Chiral Rabi model with a Stark term and a cross-Kerr term: lowest level of a sector

A doublet (σz = ±1, σ₊ = σ₋† = |↑⟩⟨↓|) couples to untruncated oscillators a and b. In units of a's quantum,
H = a†a + b†b + σz + 0.25σz a†a + 0.05a†a b†b + 0.4(aσ₊ + a†σ₋) + 0.4(b†σ₊ + bσ₋).
Enclose the lowest energy E among the states that H connects to |0,0,↓⟩ (no quanta in a, none in b).

Bounds and percentage ranges are rounded outwards (lower ends down, upper ends up). Gaps, misses and percentage errors come from the printed numbers.

aσ₊ annihilates |0,0,↓⟩, and b†σ₊ and a†σ₋ alternately generate |0,0,↓⟩, |0,1,↑⟩, |1,1,↓⟩, |1,2,↑⟩, |2,2,↓⟩, …. In this chain d(n) = ⟨n|H|n⟩ and β(n) = ⟨n−1|H|n⟩², counting sites from 0.
|j,j,↓⟩: d(2j) = j + j − 1 − 0.25j + 0.05j² = 0.05j² + 1.75j − 1, β(2j) = 0.16j.
|j,j+1,↑⟩: d(2j+1) = j + (j+1) + 1 + 0.25j + 0.05j(j+1) = 0.05j² + 2.3j + 2, β(2j+1) = 0.16(j+1).
Thus d = −1, 2, 0.8, 4.35, 2.7, 6.8, 4.7, 9.35, … and β = 0, 0.16, 0.16, 0.32, 0.32, 0.48, 0.48, 0.64, ….

For any weight q > 0, a link can lower the energy by at most qψ(n)² + (β/q)ψ(n−1)², by a completed square. So H ≥ diag R, with R(n) = d(n) − q(n) − β(n+1)/q(n+1) and q(0) = 0. The weights q(2j) = j and q(2j+1) = 2.5(j+1) give
R(2j) = 0.05j² + 1.75j − 1 − j − 0.064 = 0.05j² + 0.75j − 1.064,
R(2j+1) = 0.05j² + 2.3j + 2 − 2.5(j+1) − 0.16 = 0.05j² − 0.2j − 0.66.
So R = −1.064, −0.66, −0.264, −0.81, 0.636, … and E ≥ R(0) = −1.064.

Now keep sites 0 to 3 exact. For the tail, q(2j) = 1.6j and q(2j+1) = 1.6(j+1) give
R(2j) = 0.05j² + 1.75j − 1 − 1.6j − 0.1 = 0.05j² + 0.15j − 1.1,
R(2j+1) = 0.05j² + 2.3j + 2 − 1.6(j+1) − 0.1 = 0.05j² + 0.7j + 0.3.
Beyond site 3, R(n) ≥ R(4) = −0.6 ≥ x = −1.0541, so there the pivots of H − x, eliminated inwards by p(n) = d(n) − x − β(n+1)/p(n+1), are at least q(n). From q(4) = 3.2, rounding down:
p(3): 5.4041 − 0.32/3.2 → 5.3041
p(2): 1.8541 − 0.32/5.3041 → 1.7937
p(1): 3.0541 − 0.16/1.7937 → 2.9648
p(0): 0.0541 − 0.16/2.9648 → 0.0001
All are positive, so E ≥ −1.0541. The state ψ = (100, −13, 3) has Σψ² = 10178 and Σdψ² = −10000 + 338 + 7.2 = −9654.8, and the links subtract 2(1300√0.16 + 39√0.16) ≥ 1071.2, so ⟨H⟩ ≤ (−9654.8 − 1071.2)/10178 ≤ −1.0538.

The coupling lowers the level by S = d(0) − E ≈ 0.0540. Each row is a separate certificate, whose pivots keep more digits than the worked ones.
last site kept | lower (pivots) | upper (chain cut there) | gap/S | time
1 | −1.0542 | −1.0524 | 0.033 | 4 ms
2 | −1.054004 | −1.053915 | 0.0016 | 4 ms
3 | −1.05396722 | −1.05396622 | 1.9e-5 | 3 ms
4 | −1.053967091 | −1.053967067 | 4.4e-7 | 3 ms

The bound −1.064 misses by 19% of S, of which 79% is ⟨R⟩ − R(0) and 21% the dropped squares. Uncertified, ⟨a†a⟩ ≈ 8.99e-4, ⟨b†b⟩ ≈ 0.0188 and ⟨σz⟩ ≈ −0.964.

Second-order perturbation theory about site 0 gives −1 − 0.16/3 ≈ −1.05333333, which is too high by 1.2% of S. Fourth order adds (0.16/3²)(0.16/3 − 0.16/1.8) ≈ −0.00063210, and the sum, −1.05396543, is too high by 0.0030% to 0.0031% of S.

With the couplings scaled by λ, new round weights, and the miss and S taken from each row's upper bound:
λ | bound from the least R | E | its miss/S
0.25 | −1.004000 | [−1.003336, −1.003335] | 20%
0.5 | −1.01600 | [−1.01338, −1.01337] | 20%
1.5 | −1.1440 | [−1.1233, −1.1232] | 17%
2 | −1.2560 | [−1.2235, −1.2234] | 15%
3 | −1.6000 | [−1.5305, −1.5304] | 13%